Choosing operators to bound the splitting between two spin states: 6 electrons in 5 orbitals of ethanethiol with its C2–S bond stretched to 4.25 Å

Ethanethiol (C₂H₆S, SMILES CCS, with its heavy atoms numbered from the left), with its C2–S bond stretched from 1.83 to 4.25 Å. Bond lengths in Å: S–H9 1.33. We keep 6 electrons in 5 localized RHF/def2-SVP orbitals, and freeze the other 28. Filled in the mean field: 1 = s(S), 2 = σ(S–H9), 3 = σ(C2–S). Empty: 4 = σ*(C2–S), 5 = σ*(S–H9).

Let a_p and b_p remove an up and a down electron from orbital p, and E_pq = a_p†a_q + b_p†b_q. Then H = Σ h_pq E_pq + ½ Σ (pq|rs) (E_pq E_rs − δ_qr E_ps) is defined by these rounded integrals, with h_pq = h_qp and (pq|rs) = (qp|rs) = (rs|pq). Any others are set to zero. That can drop small repulsion integrals. With that and the rounding, this H is only a model of the active space. Energies are in millihartree.
h11 = −2562, h22 = −2565, h33 = −1807, h44 = −1257, h55 = −1818, h12 = −240, h13 = −26, h14 = 14, h15 = −97, h23 = −20, h24 = −3, h25 = −182, h34 = 508, h35 = −8, h45 = 3
(11|11) = 549, (11|22) = 359, (11|33) = 351, (11|44) = 224, (11|55) = 385, (22|22) = 633, (22|33) = 306, (22|44) = 199, (22|55) = 545, (33|33) = 324, (33|44) = 290, (33|55) = 300, (44|44) = 419, (44|55) = 197, (55|55) = 525
(12|12) = 18, (13|13) = 59, (14|14) = 26, (15|15) = 49, (23|23) = 17, (24|24) = 7, (25|25) = 130, (34|34) = 142, (35|35) = 13, (45|45) = 6
(11|12) = −4, (11|13) = −6, (11|14) = 2, (11|15) = −36, (11|24) = 3, (11|25) = 86, (11|34) = −142, (11|35) = −2, (11|45) = 3, (22|12) = 36, (22|13) = −2, (22|15) = 72, (22|23) = 2, (22|24) = 2, (22|25) = −46, (22|34) = −115, (22|35) = 4, (22|45) = −2, (33|12) = 14, (33|13) = 11, (33|14) = −8, (33|15) = 9, (33|23) = 5, (33|24) = −2, (33|25) = 46, (33|34) = −45, (33|35) = 3, (44|12) = 6, (44|13) = 11, (44|14) = −8, (44|15) = 3, (44|23) = 3, (44|24) = −4, (44|25) = 24, (44|34) = 102, (44|35) = 2, (55|12) = 16, (55|15) = 45, (55|23) = 2, (55|24) = 2, (55|25) = −51, (55|34) = −112, (55|35) = 3
(12|13) = −2, (12|14) = 2, (12|15) = 25, (12|25) = 17, (12|34) = −9, (13|14) = −40, (13|15) = −2, (13|23) = 15, (13|24) = −10, (13|34) = 3, (13|35) = 12, (13|45) = −8, (14|15) = 2, (14|23) = −10, (14|24) = 7, (14|34) = −3, (14|35) = −8, (14|45) = 5, (15|25) = −14, (15|34) = −7, (23|24) = −11, (23|35) = 13, (23|45) = −9, (24|34) = −3, (24|35) = −8, (24|45) = 6, (25|34) = −28, (35|45) = −9

Let E₁ be the lowest energy of this finite-basis H for 6 electrons with total spin 0 (sector 1), and E₂ that for 6 electrons with total spin 1 (sector 2), in the same orbitals. To bound E₂ − E₁ we need both energies from both sides. ⟨H⟩ is linear in the moments γ_pq = ⟨E_pq⟩ and Γ(pq|rs) = ⟨E_pq E_rs⟩ − δ_qr γ_ps, the spin-free one- and two-electron reduced density matrices (RDMs). As H is real, we can take the state to be real, with γ_pq = γ_qp and Γ(pq|rs) = Γ(rs|pq) = Γ(qp|sr). Minimizing ⟨H⟩ over all values of the moments that meet a chosen set of necessary conditions is a semidefinite program, and gives a lower bound (the variational 2-RDM method, or bootstrap).

Our operators are the excitations E_pq, the triplet excitations M_pq = √6 b_p†a_q, the singlet pairs S_pq = b_q a_p + b_p a_q, the triplet pairs T_pq = √6 a_q a_p, the hole pairs S† and T†, and c_p = √2 a_p and c†. The square roots only clear fractions. Averaging a state over all directions of its spin leaves γ and Γ unchanged, so we always do so, for trial states too. Then γ and Γ determine the averages of our operators' products. Normal ordering gives
⟨E_pq†E_rs⟩ = δ_pr γ_qs + Γ(qp|rs)
⟨M_pq†M_rs⟩ = 3δ_pr γ_qs − Γ(qp|rs) − 2Γ(qs|rp)
⟨S_pq†S_rs⟩ = Γ(pr|qs) + Γ(ps|qr)
⟨T_pq†T_rs⟩ = Γ(pr|qs) − Γ(ps|qr)
For holes, add 2δ_pq w_rs + 2δ_rs w_pq − δ_ps w_rq − δ_rq w_ps to each Γ(pq|rs), where w = δ − γ.

The N-representability conditions that we impose are:
- Sum rules, two for the number of electrons and one for the total spin: in sector 1, Σ γ_pp = 6, Σ_r Γ(pq|rr) = 5γ_pq and Σ_r Γ(pr|rq) = −γ_pq, and in sector 2, Σ γ_pp = 6, Σ_r Γ(pq|rr) = 5γ_pq and Σ Γ(pq|qp) = −10.
- Box bounds: 0 ≤ γ_pp ≤ 2, 0 ≤ Γ(pp|qq) ≤ 4, and any other γ is within ±1 and Γ within ±2.
- ⟨A†A⟩ ≥ 0 for each single operator A above.
- The square O†O has ⟨O†O⟩ ≥ 0 for every real combination O of the operators in a chosen basis, so that their moment matrix ⟨A†B⟩ is positive semidefinite. It has a block for each type of operator, and the constant 1 counts as type E. Complete blocks give the P (S, T), Q (S†, T†) and G (E, M) conditions.

This H is small enough to diagonalize, so we do that first. To make a trial state for each sector, we take the main kets of its exact lowest state, and optimize and round their amplitudes. Each trial state, which we don't normalize, gives an upper bound. In its kets, pq creates the singlet pair a_p†b_q† + a_q†b_p†, pp creates a_p†b_p†, and a lone p creates a_p†.
ψ₁ = 200|11 22 33⟩ − 103|11 22 44⟩ + 50|11 22 34⟩ − 19|11 33 55⟩ + 10|11 44 55⟩ − 6|22 33 55⟩ − 5|11 23 45⟩ − 5|11 34 55⟩ − 5|12 33 55⟩ + 3|11 25 33⟩ + 3|12 44 55⟩ + 3|22 44 55⟩ − 2|11 25 44⟩ − 2|13 22 44⟩ − |12 34 55⟩ − |13 22 45⟩ − |22 34 55⟩
Its energy is U₁ ≈ −8575.704, and its correlation energy, counted from its first ket, is 90. The orbitals hold 2.00, 1.98, 1.53, 0.47 and 0.02 electrons.

ψ₂ = 200|11 22 3 4⟩ − 19|11 55 3 4⟩ + 7|11 23 4 5⟩ − 6|22 33 1 4⟩ − 6|22 55 3 4⟩ − 5|12 55 3 4⟩ − 3|11 33 2 5⟩ + 3|11 34 2 5⟩ + 2|11 44 2 5⟩ + 2|13 22 4 5⟩
Its energy is U₂ ≈ −8554.001, and its correlation energy, counted from its first ket, is 17.0. The orbitals hold 2.00, 1.98, 1.00, 1.00 and 0.02 electrons. We also solve each sector with complete blocks beforehand, and use those bounds and the exact energies to decide when to stop.

Each sector's gap is its U minus its lower bound, a gain is a rise of that bound, and the window on E₂ − E₁ is the sum of the two gaps. We use one basis for both sectors. We start from 47 operators, and add 9 by a quick search in sector 1 that, after each solve, takes the candidate with the highest estimated gain per operator. That gives this basis:
Complete blocks: c, c†
Block E: 1, E11, E12, E15, E22, E25, E33, E34, E42, E43, E44, E52, E55
Block M: M11, M12, M13, M14, M15, M22, M25, M33, M34, M43, M44, M52, M55
Block S: S11, S15, S22, S25, S33, S34, S44, S55
Block S†: S11†, S12†, S22†, S25†, S33†, S34†, S44†, S55†
Block T: T25, T34
Block T†: T25†, T34†
The bounds are then −8698.8 and −8692.2.

At each step we look for single operators or groups of up to three that would rule out either sector's minimizer, and shortlist them by cheap estimates that use the trial states. We try each candidate by solving both sectors again, and keep the one that narrows the window most per operator. Those that we show or work through are picked afterwards: the winner, the best for each sector alone, and a sample that favours the better ones. We give each with the lowest eigenvalue that its block would have at each sector's minimizer. It can gain only where that is negative. Choices are made before rounding, and ties or very near ties are broken arbitrarily. Gains, losses and computed bounds follow from the rounded gaps, so a very small gain or loss shows as zero. Moments, matrix entries, weights and other diagnostics are each rounded from unrounded values, so they can disagree in the last digits, or show as zero when small. Numbers are computed in floating point unless they are called proved. Proved bounds are rounded outwards, and their differences come from the printed numbers. By the minimizer we mean the optimal moments, taken near their analytic centre if they aren't unique.

Step 1. The gaps are 123.1 and 138.2. We try 22 candidates, and show 10.
The minimizer in sector 2 has Γ(12|14) = −2 (0.00 in ψ₂; coefficient 4 in ⟨H⟩, counting every term with this moment), γ11 = 1.84, γ44 = 1.00, Γ(11|22) = 3.64, Γ(11|44) = 1.84, Γ(12|21) = −1.80 and Γ(14|41) = −1.00. For O = M14 − M21,
⟨O†O⟩ = [3γ44 − 2Γ(11|44) − Γ(14|41)] + [3γ11 − 2Γ(11|22) − Γ(12|21)] + 6Γ(12|14) = 0.32 + 0.04 − 12.00 = −11.64, against 0.1 in ψ₂.
add | eigenvalue in sector 1 | in sector 2 | gain in sector 1 | in sector 2
E23, E32, E35 | −6.4 | −5.9 | 43.3 | 41.5
E31 | −3.2 | −3.0 | 44.1 | 49.9
E35 | −4.0 | −3.1 | 16.6 | 10.2
E54 | −3.0 | −2.6 | 9.8 | 10.6
M21 | −8.5 | −8.2 | 25.8 | 28.9
M45 | −7.2 | −7.0 | 10.0 | 6.5
M51 | −6.1 | −5.9 | 20.5 | 20.4
S23† | −7.0 | −7.2 | 26.6 | 25.1
S35† | −3.9 | −4.4 | 8.4 | 8.0
T13, T15, T45 | −2.8 | −2.5 | 5.8 | 2.6
We keep E31, which moves an electron from s(S) to σ(C2–S).

The dual solution is a certificate: it writes ⟨H⟩ as the bound plus nonnegative terms, such as weighted squares. A term's slack is its value in ψ, so the slacks add up to the gap and show where the bound, or ψ, falls short. In a tight certificate, an operator's square can therefore have a large weight only if the operator nearly annihilates ψ. A certificate's split into squares isn't unique, so squares that we quote in different places can come from different splits.

Step 2. The gaps are 79.0 and 88.3. We try 22 candidates, and show 7.
Sector 2. Slack in each block or other part of the certificate, leaving out any that rounds to zero: box bounds 54, single operators 1, E 4, M 18, S 3, S† 2, c 3, c† 3.
Sector 2. Terms with most slack, taking at most one from each block: the square of M12 + 0.87 M15 + 0.75 M25 + 0.64 M22 + … with weight 23 has 14; 4.0(2 + Γ(12|14)) has 8; 4.0(2 + Γ(14|15)) has 8.
Sector 2. The off-diagonal moments that lower the minimizer's energy most, relative to ψ₂, are Γ(23|33) = −2 (0.00 in ψ₂; coefficient 10 in ⟨H⟩), γ34 = −0.018 (0.000 in ψ₂; coefficient 1016 in ⟨H⟩), γ12 = 0.040 (0.006 in ψ₂; coefficient −480 in ⟨H⟩) and Γ(22|35) = −2 (0.00 in ψ₂; coefficient 8 in ⟨H⟩).
The minimizer in sector 2 has Γ(23|55) = 2 (0.00 in ψ₂; coefficient 4 in ⟨H⟩), γ33 = 1.08, γ55 = 0.06, Γ(23|32) = −1.04 and Γ(55|55) = 0.05. For O = E23 − E55,
⟨O†O⟩ = [γ33 + Γ(23|32)] + [γ55 + Γ(55|55)] − 2Γ(23|55) = 0.04 + 0.11 − 4.00 = −3.85, against 0.06 in ψ₂.
add | eigenvalue 1 | eigenvalue 2 | gain 1 | gain 2
E23 | −4.1 | −3.7 | 16.3 | 17.7
E32 | −3.9 | −3.3 | 15.2 | 17.7
M32 | −8.3 | −7.9 | 13.1 | 13.2
M41 | −6.5 | −7.2 | 16.4 | 16.9
M51 | −3.7 | −3.8 | 11.1 | 12.6
S24† | −4.9 | −4.9 | 13.7 | 14.7
T13†, T14†, T15† | −3.7 | −4.4 | 4.8 | 5.0
We keep E23, which moves an electron from σ(C2–S) to σ(S–H9). Since E23 puts an electron into the nearly full σ(S–H9), it nearly annihilates ψ₂, and its square averages to only 0.013 there. The new certificate in sector 2 has E23 in the square of E23 + 0.76 E33 + 0.38 E11 − 0.71 + …, with weight 2.6, and its cross terms with E23 supply 4.0 of the coefficient 10 of Γ(23|33) in ⟨H⟩.

Step 3. The gaps are 62.7 and 70.6. We try 22 candidates, and show 8.
Sector 1. Terms with most slack: the square of M12 + 0.87 M15 + 0.75 M25 − 0.45 M33 + … with weight 30 has 9; 4.0(2 + Γ(12|14)) has 8.
The minimizer in sector 2 has Γ(14|15) = −2 (0.00 in ψ₂; coefficient 4 in ⟨H⟩), γ11 = 1.91, γ55 = 0.06, Γ(11|44) = 1.87, Γ(11|55) = 0.05, Γ(14|41) = −0.97 and Γ(15|51) = −0.03. For O = M15 − 0.8 M41,
⟨O†O⟩ = [3γ55 − 2Γ(11|55) − Γ(15|51)] + 0.64[3γ11 − 2Γ(11|44) − Γ(14|41)] + 4.8Γ(14|15) = 0.11 + 1.89 − 9.60 = −7.60, against 1.9 in ψ₂.
add | eigenvalue 1 | eigenvalue 2 | gain 1 | gain 2
E41 | −2.2 | −2.5 | 16.0 | 17.1
E45 | −3.4 | −3.1 | 12.0 | 13.4
M41 | −6.5 | −7.1 | 16.6 | 16.7
M51 | −3.8 | −3.8 | 11.4 | 12.8
M54 | −6.8 | −5.9 | 6.6 | 2.7
S24 | −3.9 | −3.3 | 12.6 | 7.6
S23† | −2.5 | −2.0 | 8.2 | 4.4
S24† | −5.1 | −4.9 | 16.2 | 12.9
We keep M41, which moves an electron from s(S) to σ*(C2–S) and flips its spin.

Step 4. The gaps are 46.1 and 53.9. We try 20 candidates, and show 10.
Sector 1. Slack by part: box bounds 18.7, single operators 0.2, E 8.7, M 10.4, S 3.2, S† 2.3, c 1.4, c† 1.2.
Sector 1. Terms with most slack: the square of M12 + 0.86 M15 + 0.72 M25 − 0.49 M33 + … with weight 32 has 8; 3.3(2 − Γ(22|45)) has 7.
Sector 1. Off the diagonal, the energy is lowered most by γ34 = 0.157 (0.174 in ψ₁; coefficient 1016 in ⟨H⟩), Γ(22|35) = −2 (0.00 in ψ₁; coefficient 8 in ⟨H⟩) and γ12 = 0.024 (0.006 in ψ₁; coefficient −480 in ⟨H⟩).
Sector 2. Terms with most slack: the square of M12 + 0.89 M15 + 0.71 M25 + 0.64 M22 + … with weight 24 has 13; 4.0(2 − Γ(22|45)) has 8; 2.0(2 − Γ(35|44)) has 4.0.
Sector 2. Off the diagonal, the energy is lowered most by γ34 = −0.019 (0.000 in ψ₂; coefficient 1016 in ⟨H⟩), γ12 = 0.04 (0.01 in ψ₂; coefficient −480 in ⟨H⟩), Γ(22|35) = −2 (0.00 in ψ₂; coefficient 8 in ⟨H⟩) and γ13 = 0.29 (0.03 in ψ₂; coefficient −52 in ⟨H⟩).
The minimizer in sector 2 has Γ(22|45) = 2 (0.00 in ψ₂; coefficient −4 in ⟨H⟩) and Γ(44|45) = −1.30 (0.00 in ψ₂; coefficient 0 in ⟨H⟩). For A = E45, B = E44 and C = E22,
⟨A†A⟩ = γ55 + Γ(45|54) = 0
⟨A†B⟩ = γ45 + Γ(44|45) = −1.55, ⟨B†B⟩ = γ44 + Γ(44|44) = 1.02
⟨A†C⟩ = Γ(22|45) = 2, ⟨B†C⟩ = Γ(22|44) = 1.93, ⟨C†C⟩ = γ22 + Γ(22|22) = 3.89
So O = A + 0.8B − 0.6C has ⟨O†O⟩ = −4.7, against 0.18 in ψ₂.
add | eigenvalue 1 | eigenvalue 2 | gain 1 | gain 2
E35 | −3.6 | −3.1 | 12.9 | 10.9
E45 | −3.4 | −3.1 | 12.0 | 13.2
M23 | −5.7 | −4.0 | 9.3 | 4.3
M24 | −5.6 | −5.2 | 12.3 | 7.4
M35 | −7.1 | −4.7 | 12.1 | 10.2
M54 | −6.8 | −5.9 | 6.7 | 2.7
S45 | −4.1 | −4.1 | 5.1 | 3.8
S23† | −2.5 | −2.0 | 8.0 | 4.4
S24† | −3.1 | −2.8 | 8.1 | 4.9
T13†, T14†, T15† | −2.9 | −4.4 | 4.2 | 4.6
We keep E45, which moves an electron from σ*(S–H9) to σ*(C2–S). Since E45 takes an electron from the nearly empty σ*(S–H9), it nearly annihilates ψ₂, and its square averages to only 0.011 there. The new certificate in sector 2 has E45 in the square of E45 − 0.11 E22 − 0.07 E31 + 0.47 + …, with weight 18, and its cross terms with E45 supply all of the coefficient −4 of Γ(22|45) in ⟨H⟩.

Step 5. The gaps are 34.1 and 40.7. We try 22 candidates, and show 6.
The minimizer in sector 2 has Γ(22|35) = −2 (0.00 in ψ₂; coefficient 8 in ⟨H⟩), Γ(22|33) = 2.06, Γ(22|55) = 0.04, Γ(23|32) = −1.03, Γ(23|52) = −0.21 and Γ(25|52) = −0.01. For O = T25 + 0.5 T23,
⟨O†O⟩ = [Γ(22|55) − Γ(25|52)] + 0.25[Γ(22|33) − Γ(23|32)] + [Γ(22|35) − Γ(23|52)] = 0.05 + 0.77 − 1.79 = −0.97, against 0.75 in ψ₂.
add | eigenvalue 1 | eigenvalue 2 | gain 1 | gain 2
E35 | −3.0 | −3.1 | 11.2 | 11.2
M23 | −5.9 | −4.7 | 9.4 | 3.9
M51 | −0.081 | −0.12 | 3.6 | 4.8
S23† | −2.8 | −2.4 | 9.0 | 4.0
T23 | −0.65 | −0.78 | 3.9 | 2.7
T13†, T15† | −0.23 | −2.6 | 0.4 | 1.9
We keep E35, which moves an electron from σ*(S–H9) to σ(C2–S).

Step 6. The gaps are 22.88 and 29.51. We try 23 candidates, and show 9.
Sector 1. Slack by part: single operators 0.2, E 6.2, M 9.8, S 2.8, S† 2.5, c 0.2, c† 1.2.
Sector 1. Terms with most slack: the square of M12 + 0.7 M15 + 0.65 M25 − 0.45 M33 + … with weight 35 has 8; the square of E22 + 0.88 E55 − 0.77 E34 − 1.05 + … with weight 49 has 2.8; the square of S11† − 0.95 S12† − 0.36 S25† − 0.29 S34† + … with weight 40 has 2.0.
Sector 1. Off the diagonal, the energy is lowered most by γ34 = 0.152 (0.174 in ψ₁; coefficient 1016 in ⟨H⟩), γ12 = 0.024 (0.006 in ψ₁; coefficient −480 in ⟨H⟩) and Γ(15|15) = −0.18 (−0.06 in ψ₁; coefficient 49 in ⟨H⟩).
The minimizer in sector 2 has Γ(14|22) = −0.22 (0.00 in ψ₂; coefficient 0 in ⟨H⟩) and Γ(12|24) = 0.12 (0.00 in ψ₂; coefficient 0 in ⟨H⟩). For A = T12† and B = T24†,
⟨A†A⟩ = 6 − 3γ11 − 3γ22 + Γ(11|22) − Γ(12|21) = 0.02
⟨A†B⟩ = 3γ14 + Γ(12|24) − Γ(14|22) = 0.36, ⟨B†B⟩ = 6 − 3γ22 − 3γ44 + Γ(22|44) − Γ(24|42) = 0.09
So O = A − 0.9B has ⟨O†O⟩ = −0.56, against 0.025 in ψ₂.
add | eigenvalue 1 | eigenvalue 2 | gain 1 | gain 2
E13 | −0.19 | −0.44 | 3.91 | 8.19
E14 | −0.32 | −0.41 | 4.68 | 2.95
E24 | −0.66 | −0.41 | 2.33 | 1.41
M21 | −0.36 | −0.38 | 6.75 | 7.39
M24, M42, M45 | −2.4 | −0.84 | 5.96 | 1.40
M31 | −0.18 | −0.17 | 2.47 | 1.54
S24† | −1.1 | −0.56 | 2.40 | 1.01
T15, T23, T45 | −0.10 | −0.029 | 0.09 | 0.04
T12†, T24† | −0.36 | −0.42 | 0.77 | 0.36
We keep M21, which moves an electron from s(S) to σ(S–H9) and flips its spin.

Step 7. The gaps are 16.13 and 22.12. We try 24 candidates, and show 7.
Sector 2. Slack by part: single operators 0.7, E 5.5, M 11.4, S 1.6, S† 1.5, c† 1.4.
Sector 2. Terms with most slack: the square of M15 + 0.88 M21 + 0.83 M25 + 0.76 M11 + … with weight 24 has 8; the square of E22 + 0.85 E55 − 0.43 E34 − 2.82 + … with weight 147 has 3.3.
Sector 2. Off the diagonal, the energy is lowered most by γ34 = −0.017 (0.000 in ψ₂; coefficient 1016 in ⟨H⟩), γ12 = 0.031 (0.006 in ψ₂; coefficient −480 in ⟨H⟩) and γ13 = 0.19 (0.03 in ψ₂; coefficient −52 in ⟨H⟩).
The minimizer in sector 1 has Γ(13|53) = −0.11 (0.00 in ψ₁; coefficient 24 in ⟨H⟩), γ33 = 1.53, γ55 = 0.04, Γ(13|31) = −1.51 and Γ(35|53) = −0.03. For O = E13 + E35,
⟨O†O⟩ = [γ33 + Γ(13|31)] + [γ55 + Γ(35|53)] + 2Γ(13|53) = 0.020 + 0.010 − 0.220 = −0.190, against 0.009 in ψ₁.
add | eigenvalue 1 | eigenvalue 2 | gain 1 | gain 2
E13 | −0.15 | −0.29 | 2.91 | 5.88
E14 | −0.25 | −0.47 | 1.80 | 2.30
S13† | −0.12 | −0.43 | 2.96 | 2.80
S24† | −0.78 | −0.35 | 2.31 | 1.92
T14, T15 | −0.057 | −0.0088 | 0.01 | 0.00
T14, T15, T23 | −0.064 | −0.015 | 0.05 | 0.00
T14, T15, T45 | −0.068 | −0.022 | 0.05 | 0.00
We keep E13, which moves an electron from σ(C2–S) to s(S).

Step 8. The gaps are 13.22 and 16.24. We try 21 candidates, and show 10.
Sector 1. Slack by part: E 6.1, M 4.6, S 1.0, S† 1.5.
Sector 1. Terms with most slack: the square of M15 + 0.85 M25 + 0.61 M14 + 0.5 M13 + … with weight 33 has 2.8; the square of E22 − 0.92 E34 + 0.89 E55 − 0.9 + … with weight 37 has 1.9; the square of S11† + 0.89 S22† − 0.42 S12† − 0.23 S34† + … with weight 55 has 1.1.
Sector 2. Slack by part: single operators 0.6, E 4.9, M 8.1, S 1.1, S† 1.3, c† 0.2.
The minimizer in sector 2 has Γ(14|22) = −0.35 (0.00 in ψ₂; coefficient 0 in ⟨H⟩) and Γ(14|44) = 0.11 (0.00 in ψ₂; coefficient −16 in ⟨H⟩). For A = E44, B = E22, C = E41 and D = E42,
⟨A†A⟩ = γ44 + Γ(44|44) = 1.016
⟨A†B⟩ = Γ(22|44) = 1.959, ⟨B†B⟩ = γ22 + Γ(22|22) = 3.91
⟨A†C⟩ = γ14 + Γ(14|44) = 0.068, ⟨B†C⟩ = Γ(14|22) = −0.35, ⟨C†C⟩ = γ11 + Γ(14|41) = 0.97
⟨A†D⟩ = γ24 + Γ(24|44) = 0.075, ⟨B†D⟩ = Γ(22|24) = −0.15, ⟨C†D⟩ = γ12 + Γ(14|42) = −0.03, ⟨D†D⟩ = γ22 + Γ(24|42) = 0.96
So O = A − 0.5B − 0.3C − 0.2D has ⟨O†O⟩ = −0.049, against 0.14 in ψ₂.
add | eigenvalue 1 | eigenvalue 2 | gain 1 | gain 2
E14 | −0.26 | −0.38 | 3.02 | 5.43
E24 | −0.44 | −0.26 | 1.96 | 1.24
E32 | −0.052 | −0.039 | 0.93 | 1.46
E41 | −0.051 | −0.10 | 1.87 | 2.41
M24 | −1.4 | −0.58 | 3.50 | 1.52
M31 | −0.066 | −0.065 | 1.15 | 1.06
M51 | −0.051 | −0.073 | 1.76 | 2.89
S24 | −0.55 | −0.093 | 0.72 | 0.19
S13† | −0.10 | −0.12 | 1.95 | 0.84
S24† | −0.71 | −0.39 | 1.83 | 1.87
We keep E14, which moves an electron from σ*(C2–S) to s(S).

Step 9. The gaps are 10.20 and 10.81. We try 19 candidates, and show 8.
Sector 2. Slack by part: single operators 0.5, E 3.7, M 4.6, S 0.8, S† 0.9, c† 0.3.
Sector 2. Terms with most slack: the square of M15 + 0.93 M25 + 0.76 M12 + 0.64 M22 + … with weight 34 has 2.7; the square of E13 − 0.73 E45 + 0.42 E23 − 0.34 E14 + … with weight 34 has 1.0; the square of S22† + 0.83 S11† − 0.58 S12† + 0.2 S55† + … with weight 54 has 0.9.
Sector 2. Off the diagonal, the energy is lowered most by γ34 = −0.006 (0.000 in ψ₂; coefficient 1016 in ⟨H⟩), γ12 = 0.015 (0.006 in ψ₂; coefficient −480 in ⟨H⟩) and Γ(25|25) = −0.219 (−0.187 in ψ₂; coefficient 130 in ⟨H⟩).
The minimizer in sector 1 has Γ(24|52) = −0.19 (0.00 in ψ₁; coefficient 0 in ⟨H⟩), γ45 = −0.12 (0.00 in ψ₁; coefficient 6 in ⟨H⟩), γ44 = 0.48, γ55 = 0.04, Γ(24|42) = −0.47 and Γ(25|52) = 0.00. For O = E24 + E25,
⟨O†O⟩ = [γ44 + Γ(24|42)] + [γ55 + Γ(25|52)] + 2[γ45 + Γ(24|52)] = 0.01 + 0.04 − 0.62 = −0.57, against 0.027 in ψ₁.
add | eigenvalue 1 | eigenvalue 2 | gain 1 | gain 2
E24 | −0.34 | −0.26 | 1.60 | 2.16
M24 | −0.68 | −0.22 | 1.60 | 0.49
M31 | −0.027 | −0.050 | 0.45 | 1.01
S12 | −0.020 | −0.021 | 1.08 | 1.31
S24 | −0.34 | −0.094 | 0.64 | 0.15
S15† | −0.0059 | −0.015 | 0.36 | 0.72
T35 | −0.26 | 0.017 | 0.40 | 0.00
T24† | −0.29 | −0.18 | 0.48 | 0.01
We keep E24, which moves an electron from σ*(C2–S) to σ(S–H9).

Step 10. The gaps are 8.60 and 8.65. We try 24 candidates, and show 9.
The minimizer in sector 2 has Γ(15|25) = 0.0933 (0.05 in ψ₂; coefficient −28 in ⟨H⟩), Γ(25|25) = −0.2188 (−0.187 in ψ₂; coefficient 130 in ⟨H⟩), Γ(11|22) = 3.92, Γ(12|21) = −1.95, Γ(12|22) = 0.005, Γ(22|22) = 1.96 and Γ(55|55) = 0.0321. For O = S55 + 0.11 S22 − 0.1 S12,
⟨O†O⟩ = 2Γ(55|55) + 0.0242Γ(22|22) + 0.01[Γ(11|22) + Γ(12|21)] + 0.44Γ(25|25) − 0.4Γ(15|25) − 0.044Γ(12|22) = 0.0642 + 0.0474 + 0.0197 − 0.0963 − 0.0373 − 0.0002 = −0.0025, against 0.0095 in ψ₂.
add | eigenvalue 1 | eigenvalue 2 | gain 1 | gain 2
E32 | −0.049 | −0.035 | 1.10 | 1.27
E54 | −0.039 | −0.026 | 1.46 | 0.66
M24 | −0.17 | −0.031 | 0.43 | 0.17
M31, M45, M51 | −0.063 | −0.084 | 1.98 | 2.31
M32 | −0.049 | −0.031 | 0.80 | 1.14
M51 | −0.038 | −0.040 | 0.98 | 1.19
S12 | −0.018 | −0.017 | 1.06 | 1.29
S12, S45 | −0.034 | −0.027 | 1.08 | 1.33
S35† | −0.023 | −0.048 | 0.08 | 0.50
We keep E32, which moves an electron from σ(S–H9) to σ(C2–S).

Step 11. The gaps are 7.50 and 7.38. We try 27 candidates, and show 9.
Sector 1. Slack by part: single operators 0.1, E 3.4, M 2.3, S 0.7, S† 1.0.
Sector 1. Terms with most slack: the square of M15 + 0.79 M25 − 0.38 M55 − 0.34 M33 + … with weight 60 has 1.3; the square of E45 − 0.91 E35 − 0.53 E25 + 0.52 E44 + … with weight 25 has 1.2; the square of S11† + 0.88 S22† − 0.46 S12† − 0.21 S34† + … with weight 65 has 0.7.
Sector 2. Slack by part: single operators 0.4, E 2.6, M 2.8, S 0.9, S† 0.7.
Sector 2. Terms with most slack: the square of M25 + 0.99 M15 + 0.38 M22 − 0.25 M21 + … with weight 62 has 1.6; the square of E45 − 0.83 E13 − 0.67 E22 + 2.01 + … with weight 20 has 0.9.
Sector 2. Off the diagonal, the energy is lowered most by γ34 = −0.005 (0.000 in ψ₂; coefficient 1016 in ⟨H⟩), γ25 = 0.042 (0.031 in ψ₂; coefficient −364 in ⟨H⟩), Γ(25|25) = −0.216 (−0.187 in ψ₂; coefficient 130 in ⟨H⟩) and γ12 = 0.013 (0.006 in ψ₂; coefficient −480 in ⟨H⟩).
The minimizer in sector 1 has Γ(23|34) = −0.06 (0.00 in ψ₁; coefficient 0 in ⟨H⟩) and γ24 = 0.024 (0.000 in ψ₁; coefficient −6 in ⟨H⟩). For A = S23†, B = S34† and C = S44†,
⟨A†A⟩ = 2 − γ22 − γ33 + Γ(22|33) + Γ(23|32) = 0
⟨A†B⟩ = −γ24 + Γ(23|34) + Γ(24|33) = −0.078, ⟨B†B⟩ = 2 − γ33 − γ44 + Γ(33|44) + Γ(34|43) = 0.18
⟨A†C⟩ = 2Γ(24|34) = 0.00, ⟨B†C⟩ = −2γ34 + 2Γ(34|44) = −0.71, ⟨C†C⟩ = 4 − 4γ44 + 2Γ(44|44) = 2.85
So O = A + B + 0.2C has ⟨O†O⟩ = −0.15, against 0.016 in ψ₁.
add | eigenvalue 1 | eigenvalue 2 | gain 1 | gain 2
E41 | −0.012 | −0.0066 | 0.40 | 0.16
E51 | −0.011 | −0.013 | 1.21 | 1.00
M32 | −0.030 | −0.017 | 0.45 | 0.49
S12 | −0.016 | −0.016 | 1.10 | 1.36
S23† | −0.094 | −0.035 | 0.24 | 0.09
S35† | −0.0087 | −0.036 | 0.10 | 0.23
S45† | −0.0028 | −0.036 | 0.02 | 0.17
T15, T23, T24 | 0.0003 | −0.040 | 0.00 | 0.17
T15, T35, T45 | −0.010 | −0.00013 | 0.06 | 0.00
We keep S12, which takes a singlet pair from s(S) and σ(S–H9).

Step 12. The gaps are 6.40 and 6.02. We try 27 candidates, and show 9.
Sector 1. Off the diagonal, the energy is lowered most by Γ(25|34) = 0.09 (0.03 in ψ₁; coefficient −56 in ⟨H⟩), γ15 = 0.017 (0.003 in ψ₁; coefficient −194 in ⟨H⟩), Γ(25|25) = −0.207 (−0.189 in ψ₁; coefficient 130 in ⟨H⟩) and Γ(15|15) = −0.10 (−0.06 in ψ₁; coefficient 49 in ⟨H⟩).
The minimizer in sector 2 has Γ(22|45) = −0.23 (0.00 in ψ₂; coefficient −4 in ⟨H⟩) and γ45 = −0.12 (0.00 in ψ₂; coefficient 6 in ⟨H⟩). For A = E44, B = E55, C = E22 and D = E54,
⟨A†A⟩ = γ44 + Γ(44|44) = 1.002
⟨A†B⟩ = Γ(44|55) = 0.033, ⟨B†B⟩ = γ55 + Γ(55|55) = 0.063
⟨A†C⟩ = Γ(22|44) = 1.961, ⟨B†C⟩ = Γ(22|55) = 0.011, ⟨C†C⟩ = γ22 + Γ(22|22) = 3.939
⟨A†D⟩ = Γ(44|45) = 0.003, ⟨B†D⟩ = γ45 + Γ(45|55) = −0.118, ⟨C†D⟩ = Γ(22|45) = −0.230, ⟨D†D⟩ = γ44 + Γ(45|54) = 0.98
So O = A − 0.7B − 0.5C − 0.2D has ⟨O†O⟩ = −0.023, against 0.044 in ψ₂.
add | eigenvalue 1 | eigenvalue 2 | gain 1 | gain 2
E41 | −0.013 | −0.0060 | 0.47 | 0.15
E53 | −0.012 | −0.034 | 0.69 | 0.89
E54 | −0.018 | −0.035 | 0.92 | 0.72
S23, S45 | −0.023 | −0.0039 | 0.13 | 0.03
S24 | −0.011 | −0.010 | 0.07 | 0.08
S15† | −0.0040 | −0.010 | 0.37 | 0.43
S23† | −0.085 | −0.021 | 0.17 | 0.05
S35† | −0.018 | −0.044 | 0.17 | 0.33
T24 | 0.014 | −0.027 | 0.00 | 0.06
We keep E54, which moves an electron from σ*(C2–S) to σ*(S–H9).

Step 13. The gaps are 5.48 and 5.30. We try 26 candidates, and show 6.
The minimizer in sector 1 has Γ(14|35) = 0.10 (0.01 in ψ₁; coefficient −16 in ⟨H⟩) and Γ(14|42) = −0.009 (−0.001 in ψ₁; coefficient 14 in ⟨H⟩). For A = E14, B = E24, C = E13 and D = E53,
⟨A†A⟩ = γ44 + Γ(14|41) = 0.012
⟨A†B⟩ = Γ(14|42) = −0.0087, ⟨B†B⟩ = γ44 + Γ(24|42) = 0.013
⟨A†C⟩ = γ34 + Γ(13|41) = 0.0016, ⟨B†C⟩ = Γ(13|42) = 0.004, ⟨C†C⟩ = γ33 + Γ(13|31) = 0.009
⟨A†D⟩ = Γ(14|35) = 0.098, ⟨B†D⟩ = Γ(24|35) = 0.053, ⟨C†D⟩ = Γ(13|35) = −0.042, ⟨D†D⟩ = γ33 + Γ(35|53) = 1.51
So O = A + 0.8B − 0.6C − 0.1D has ⟨O†O⟩ = −0.014, against 0.011 in ψ₁.
add | eigenvalue 1 | eigenvalue 2 | gain 1 | gain 2
E53 | −0.013 | −0.018 | 0.96 | 0.89
M31 | −0.026 | −0.025 | 0.31 | 0.47
M51 | −0.022 | −0.020 | 0.33 | 0.34
S23†, S35† | −0.057 | −0.027 | 0.33 | 0.27
S24† | −0.016 | −0.0051 | 0.03 | 0.01
T15† | −0.0017 | −0.0049 | 0.02 | 0.12
We keep E53, which moves an electron from σ(C2–S) to σ*(S–H9).

Step 14. The gaps are 4.52 and 4.41. We try 23 candidates, and show 6.
Sector 2. Slack by part: single operators 0.07, E 2.26, M 1.57, S 0.37, S† 0.13, T† 0.01.
The minimizer in sector 2 has Γ(15|51) = −0.025 (−0.021 in ψ₂; coefficient 49 in ⟨H⟩) and Γ(15|15) = −0.093 (−0.059 in ψ₂; coefficient 49 in ⟨H⟩). For A = E15, B = E51 and C = E52,
⟨A†A⟩ = γ55 + Γ(15|51) = 0.0054
⟨A†B⟩ = Γ(15|15) = −0.093, ⟨B†B⟩ = γ11 + Γ(15|51) = 1.97
⟨A†C⟩ = Γ(15|25) = 0.060, ⟨B†C⟩ = γ12 + Γ(15|52) = 0.00, ⟨C†C⟩ = γ22 + Γ(25|52) = 1.97
So O = A + 0.05B − 0.03C has ⟨O†O⟩ = −0.00080, against 0.00095 in ψ₂.
add | eigenvalue 1 | eigenvalue 2 | gain 1 | gain 2
E21 | −0.0083 | −0.013 | 0.75 | 0.58
E51 | −0.0077 | −0.0072 | 0.50 | 0.42
M23, M31, M51 | −0.022 | −0.037 | 0.44 | 0.72
M24 | −0.062 | −0.0094 | 0.12 | 0.03
S23, S45 | −0.024 | −0.0068 | 0.10 | 0.01
S45 | −0.015 | −0.0064 | 0.01 | 0.00
We keep E21, which moves an electron from s(S) to σ(S–H9).

Step 15. The gaps are 3.77 and 3.83. We try 25 candidates, and show 11.
Sector 1. Slack by part: single operators 0.02, E 2.30, M 0.91, S 0.24, S† 0.29, T† 0.01.
Sector 1. Terms with most slack: the square of E22 − 0.94 E25 + 0.86 E55 − 2.84 + … with weight 68 has 0.6; the square of M55 + 0.82 M25 − 0.5 M12 + 0.47 M15 + … with weight 40 has 0.41.
The minimizer in sector 1 has Γ(23|34) = −0.025 (0.000 in ψ₁; coefficient 0 in ⟨H⟩) and γ24 = 0.021 (0.000 in ψ₁; coefficient −6 in ⟨H⟩). For A = S23†, B = S34† and C = S44†,
⟨A†A⟩ = 2 − γ22 − γ33 + Γ(22|33) + Γ(23|32) = 0.001
⟨A†B⟩ = −γ24 + Γ(23|34) + Γ(24|33) = −0.015, ⟨B†B⟩ = 2 − γ33 − γ44 + Γ(33|44) + Γ(34|43) = 0.184
⟨A†C⟩ = 2Γ(24|34) = −0.018, ⟨B†C⟩ = −2γ34 + 2Γ(34|44) = −0.72, ⟨C†C⟩ = 4 − 4γ44 + 2Γ(44|44) = 2.86
So O = A + 0.9B + 0.2C has ⟨O†O⟩ = −0.029, against 0.011 in ψ₁.
add | eigenvalue 1 | eigenvalue 2 | gain 1 | gain 2
E41 | −0.0044 | −0.0030 | 0.28 | 0.10
E51 | −0.0069 | −0.0071 | 0.42 | 0.48
M24 | −0.040 | −0.0080 | 0.15 | 0.03
M31 | −0.016 | −0.015 | 0.20 | 0.51
M35 | −0.013 | −0.0024 | 0.01 | 0.01
S45 | −0.0087 | −0.0061 | 0.01 | 0.00
S13†, S23†, S45† | −0.034 | −0.0071 | 0.54 | 0.09
S14† | −0.0083 | −0.0051 | 0.04 | 0.02
S23† | −0.018 | −0.0056 | 0.02 | 0.01
S23†, S35† | −0.022 | −0.010 | 0.14 | 0.16
S23†, S35†, S45† | −0.033 | −0.014 | 0.36 | 0.22
We keep E51, which moves an electron from s(S) to σ*(S–H9). To see why E15 and E51 go together, note that E15|22 55 3 4⟩ = E51|11 22 3 4⟩. These kets have amplitudes −6 and 200 in ψ₂, so they cancel in E15 + 0.03 E51. Its square averages to 0.0013 in ψ₂, against 0.0031 for E15 alone.

Step 16. The gaps are 3.35 and 3.35. We try 23 candidates, and show 6.
The minimizer in sector 2 has Γ(11|13) = 0.07 (0.03 in ψ₂; coefficient −12 in ⟨H⟩). For A = M11, B = M22 and C = M31,
⟨A†A⟩ = 3γ11 − 3Γ(11|11) = 0.009
⟨A†B⟩ = −Γ(11|22) − 2Γ(12|21) = −0.008, ⟨B†B⟩ = 3γ22 − 3Γ(22|22) = 0.011
⟨A†C⟩ = −3Γ(11|13) = −0.198, ⟨B†C⟩ = −2Γ(12|23) − Γ(13|22) = 0.00, ⟨C†C⟩ = 3γ11 − 2Γ(11|33) − Γ(13|31) = 2.96
So O = A + 0.4B + 0.07C has ⟨O†O⟩ = −0.0089, against 0.0079 in ψ₂.
add | eigenvalue 1 | eigenvalue 2 | gain 1 | gain 2
E41 | −0.0038 | −0.0023 | 0.25 | 0.07
M31 | −0.0089 | −0.011 | 0.11 | 0.36
M51 | −0.011 | −0.0079 | 0.09 | 0.07
S14† | −0.0050 | −0.0026 | 0.02 | 0.00
S15† | −0.0013 | −0.0015 | 0.05 | 0.06
T13†, T14†, T23† | −0.014 | −0.0070 | 0.30 | 0.13
We keep M31, which moves an electron from s(S) to σ(C2–S) and flips its spin. Note that M11|22 33 1 4⟩ = M31|11 22 3 4⟩. These kets have amplitudes −6 and 200 in ψ₂, so they cancel in M11 + 0.03 M31. Its square averages to 0.0043 in ψ₂, against 0.0069 for M11 alone. The new certificate in sector 2 has M31 in the square of M22 + 0.95 M11 + 0.42 M15 + 0.04 M31 + …, with weight 38, and its cross terms with M31 supply −8.8 of the coefficient −12 of Γ(11|13) in ⟨H⟩.

Step 17. The gaps are 3.24 and 2.993. We try 23 candidates, and show 6.
The minimizer in sector 1 has Γ(23|34) = −0.020 (0.000 in ψ₁; coefficient 0 in ⟨H⟩) and γ24 = 0.010 (0.000 in ψ₁; coefficient −6 in ⟨H⟩). For A = S23†, B = S34† and C = S44†,
⟨A†A⟩ = 2 − γ22 − γ33 + Γ(22|33) + Γ(23|32) = 0.002
⟨A†B⟩ = −γ24 + Γ(23|34) + Γ(24|33) = −0.023, ⟨B†B⟩ = 2 − γ33 − γ44 + Γ(33|44) + Γ(34|43) = 0.183
⟨A†C⟩ = 2Γ(24|34) = 0.012, ⟨B†C⟩ = −2γ34 + 2Γ(34|44) = −0.721, ⟨C†C⟩ = 4 − 4γ44 + 2Γ(44|44) = 2.86
So O = A + B + 0.2C has ⟨O†O⟩ = −0.030, against 0.016 in ψ₁.
add | eigenvalue 1 | eigenvalue 2 | gain 1 | gain 2
E41 | −0.0042 | −0.0026 | 0.23 | 0.065
M32 | −0.0038 | −0.0036 | 0.05 | 0.117
S14 | −0.00078 | −0.00083 | 0.05 | 0.024
S14† | −0.0053 | −0.0035 | 0.02 | 0.008
S15† | −0.0015 | −0.0013 | 0.05 | 0.038
S23† | −0.020 | −0.0058 | 0.02 | 0.007
We keep E41, which moves an electron from s(S) to σ*(C2–S).

With 17 operators added, the gaps are 3.01 and 2.928. We stop here to keep the program small. Complete blocks would leave 1.751 and 1.874. This is what each of the earlier choices is now worth:
operators | loss in sector 1 if removed | in sector 2
E31 | 0.10 | 0.13
E23 | 2.85 | 4.80
M41 | 0.02 | 0.052
E45 | 1.17 | 1.83
E35 | 1.47 | 1.27
M21 | 0.30 | 0.24
E13 | 2.55 | 7.44
E14 | 1.75 | 4.49
E24 | 1.83 | 2.87
E32 | 0.25 | 0.73
S12 | 0.24 | 0.57
E54 | 1.07 | 0.67
E53 | 0.89 | 0.93
E21 | 0.64 | 0.74
E51 | 0.31 | 0.32
M31 | 0.09 | 0.35

The sum-of-squares certificate for the conditions that we chose, rounded to rational numbers and verified in exact arithmetic, proves E₁ ≥ −8578.72. These are some of its main squares:
weight | operator | slack
253 | E25 − 0.37 E22 − 0.28 E55 + 1.08 + … | 0.23
99 | E44 + 0.77 E34 + 0.61 E33 − 1.62 + … | 0.12
51 | S34 + 0.96 S44 + 0.24 S33 + … | 0.08
8.6 | M34 − 0.86 M44 − 0.82 M12 − 0.37 M43 + … | 0.08
The sum E22 + E55 counts the electrons in σ(S–H9) and σ*(S–H9) together, and that number fluctuates much less than its parts: its variance is 0.0047 in ψ₁, against 0.039 for E22 alone.

The sum-of-squares certificate for the conditions that we chose, rounded to rational numbers and verified in exact arithmetic, proves E₂ ≥ −8556.930. These are some of its main squares:
weight | operator | slack
267 | E22 + 0.86 E55 + 0.59 E12 − 3.04 + … | 0.22
112 | E25 + 0.53 E11 − 0.37 E15 − 1.27 + … | 0.11
88 | M25 + 0.63 M15 − 0.24 M12 + 0.21 M55 + … | 0.52
82 | S55 − 0.19 S25 + 0.11 S22 − 0.06 S12 + … | 0.06
The sum E22 + E55 counts the electrons in σ(S–H9) and σ*(S–H9) together, and that number fluctuates much less than its parts: its variance is 0.0050 in ψ₂, against 0.039 for E22 alone.

With the trial states, we have proved −8578.72 ≤ E₁ ≤ −8575.70 and −8556.93 ≤ E₂ ≤ −8554.00, and so 18.77 ≤ E₂ − E₁ ≤ 24.72. In particular, sector 1 is the lower. This holds for this rounded H, and is not a bound for the real molecule. Our earlier diagonalization gave E₂ − E₁ ≈ 21.85.